20 spin-polarized electrons on Haldane's sphere at 2l = 38 with V₁ and V₃ repulsion

N = 20 spin-polarized electrons share the 39 orbitals of one Landau level on a sphere, a finite shell with l = 19. That is one flux quantum below the value 2l = (9/4) N − 6 of Jain's ν = 4/9 state. With n_m the number of pairs of angular momentum 2l − m (m odd), and Haldane's pseudopotentials V_m as coefficients,
H = n₁ + 0.75 n₃.
Bound the ground-state energy E.

Bounds are rounded outwards (lower ones down, upper ones up), and the certificate's constant down. Gaps come from the printed numbers, and the shares of the excess are rounded to sum to 100%.

The 19 numbers n_m ≥ 0 sum to 190. Spread evenly over the pair states they give 32.88, the mean energy of all 6.9×10¹⁰ states. The occupations 110000000111111111110000000000111111100 of the L_z orbitals give E ≤ 26.22. An unrestricted determinant (0.3 s) gives E ≤ 25.98. Gaps to the best upper bound are given as shares of the 6.90 gained below that mean.

Minimizing ⟨H⟩ over mean n_m, under conditions that every state obeys, bounds E from below. The rank-k density multipole has the square G_k = 20 + 2 Σ R_k(m) n_m ≥ 0, where the 6j symbol in R_k(m) = 39(−1)^m{19 19 38−m; 19 19 k} makes it a polynomial in x = (38 − m)(39 − m)/760 − 1: R₁ = x, R₂ = (2280 x² + 3 x − 760)/1517. The 19 holes form h_m = n_m − (1/39) w_m ≥ 0 pairs in a channel of w_m states, so n₁ ≥ 25/13, n₃ ≥ 71/39, n₅ ≥ 67/39 and so on.
The G_k with k ≤ 2 leave the bound at the trivial 0.
With G₁, …, G₃ alone, the minimum 0.80 has n₁ ≈ 0.809, n₅ ≈ 96.10, n₂₁ ≈ 83.34 and n₂₃ ≈ 9.75, where R₃ ≈ 0.271, −0.447, 0.366, 0.228 and G₁ = G₂ = G₃ = 0. Dually, with rounded multipliers, every V_m ≥ 0.0882 + 0.4774 R₁ + 0.6415 R₂ + 0.4786 R₃, and Σ R_k n_m ≥ −10, so E ≥ 190·0.0882 − 10·1.5975 ≥ 0.78.
With G₁, …, G₄ alone, the minimum 10.36 has n₁ ≈ 10.36, n₅ ≈ 73.07, n₁₇ ≈ 84.07, n₁₉ ≈ 3.60 and n₃₇ ≈ 18.90, where R₄ ≈ −0.031, −0.262, −0.094, −0.287, 0.974 and G₁ = G₂ = G₃ = G₄ = 0. Dually, again with rounded multipliers, every V_m ≥ 0.1449 + 0.4508 R₁ + 0.5931 R₂ + 0.4803 R₃ + 0.1941 R₄, so E ≥ 190·0.1449 − 10·1.7183 ≥ 10.34.
With G₁, …, G₅ alone, the minimum 12.35 has n₁ ≈ 12.35, n₅ ≈ 66.20, n₁₃ ≈ 2.17, n₁₅ ≈ 71.38, n₂₇ ≈ 22.21 and n₂₉ ≈ 15.69, where R₅ ≈ −0.268, 0.125, −0.240, −0.348, 0.360, 0.156 and G₁ = G₂ = G₃ = G₄ = G₅ = 0.
With G₁, …, G₈ alone, the minimum 12.51 has n₁ ≈ 12.51, n₅ ≈ 65.40, n₁₃ ≈ 13.53, n₁₅ ≈ 56.24, n₂₅ ≈ 25.32, n₂₇ ≈ 10.35 and n₃₇ ≈ 6.64, where R₈ ≈ −0.434, −0.079, 0.122, −0.180, 0.178, −0.139, 0.905 and G₁ = G₂ = G₃ = G₄ = G₅ = G₈ = 0.
Each row gives the bound, and the multipole that its minimum violates most, both from unrounded n_m.
conditions | E ≥ | gap | worst multipole | time
G_k, k ≤ 2 | 0.00 | 377% | G₃ = −168 | <1 ms
G_k, k ≤ 3 | 0.80 | 365% | G₄ = −107 | 1 ms
G_k, k ≤ 4 | 10.36 | 226% | G₁₁ = −57 | 2 ms
G_k, k ≤ 5 | 12.35 | 198% | G₉ = −45 | 2 ms
G_k, k ≤ 6 | 12.35 | 198% | G₉ = −45 | 2 ms
G_k, k ≤ 8 | 12.51 | 195% | G₉ = −80 | 3 ms
G_k, k ≤ 10 | 13.98 | 174% | G₁₁ = −41 | 6 ms
G_k, k ≤ 12 | 15.24 | 156% | G₁₈ = −33 | 7 ms
G_k, k ≤ 16 | 15.25 | 156% | G₁₈ = −35 | 40 ms
G_k, k ≤ 20 | 16.42 | 139% | G₂₅ = −17 | 40 ms
G_k, k ≤ 28 | 16.44 | 138% | all ≥ 0 | 50 ms
all G_k, holes | 16.54 | 137% | all ≥ 0 | 0.1 s

A rounded certificate for the full linear program subtracts
0.3116 G₁ + 0.3489 G₂ + 0.2397 G₃ + 0.0873 G₄ + 0.0533 G₇ + 0.1156 G₈ + 0.1363 G₉ + 0.0924 G₁₀ + 0.0285 G₁₁ + 0.02 G₁₆ + 0.0427 G₁₇ + 0.0372 G₁₈ + 0.0156 G₁₉ + 0.0011 G₂₅ + 0.0023 G₃₃ + 0.0297 h₃ + 0.0442 h₁₃ + 0.0027 h₃₃
from H, leaving the constant −30.53737 and pair energies ≥ 0.24769. So E ≥ 190·0.24769 − 30.53737 ≥ 16.52. The best trial state's excess of 9.46 over that sits, by unrounded values, in G₉ (16%), G₈ (12%), G₁₀ (11%), G₃ (11%), G₂ (9%) and G₄ (6%), with the other 35% in smaller terms. The unrounded certificate, which isn't printed, proves the stronger 16.54.

For cubic O, O†O + OO† has no three-body part, so it constrains the n_m too. Its positivity for O = a†a†a† (T1: 53 blocks up to 7×7, 0.1 s) gives 20.45 (gap 80%). Adding O = a†a†a (T2: 57 blocks up to 19×19, 0.7 s) gives 22.33 (gap 53%). In all, 22.33 ≤ E ≤ 25.98, with the lower bound from the run with T2, whose own certificate isn't printed.

The mean n_m for m ≤ 19 at each optimum, and the structure factor from all the unrounded n_m (uncertified):
m | x | spread evenly | linear program | + T1, T2 | best trial
1 | 0.85 | 19.23 | 15.18 | 14.95 | 15.41
3 | 0.66 | 18.21 | 1.82 | 9.85 | 14.10
5 | 0.48 | 17.18 | 42.19 | 28.05 | 19.45
7 | 0.31 | 16.15 | 12.04 | 17.18 | 20.33
9 | 0.14 | 15.13 | 20.76 | 17.39 | 17.74
11 | −0.01 | 14.10 | 10.48 | 13.51 | 14.36
13 | −0.14 | 13.08 | 1.31 | 9.38 | 11.37
15 | −0.27 | 12.05 | 12.94 | 10.32 | 9.58
17 | −0.39 | 11.03 | 11.91 | 11.60 | 9.41
19 | −0.50 | 10.00 | 14.57 | 10.38 | 9.87
G_k/20 for k = 1, …, 12, linear program: 0, 0, 0, 0, 1.45, 2.32, 0, 0, 0, 0, 0, 1.92.
+ T1, T2: 0.01, 0.06, 0.13, 0.21, 1.49, 1.02, 0.53, 0.32, 0.25, 0.37, 0.55, 0.94.
Best trial: 0.06, 0.13, 0.22, 0.31, 1.51, 0.49, 0.46, 0.49, 0.54, 0.58, 0.64, 0.67.

Adding ⟨H⟩ ≤ 25.99 (just above the upper bound) and extremizing each quantity proves that every ground state has 10.92 ≤ ⟨n₁⟩ ≤ 19.14, 8.19 ≤ ⟨n₃⟩ ≤ 20.10, 1.08 ≤ ⟨G₅⟩ ≤ 41.70 and G₁ ≤ 13.6. As L(L + 1) = 380 G₁, its angular momentum is L ≤ 71, out of a possible 190.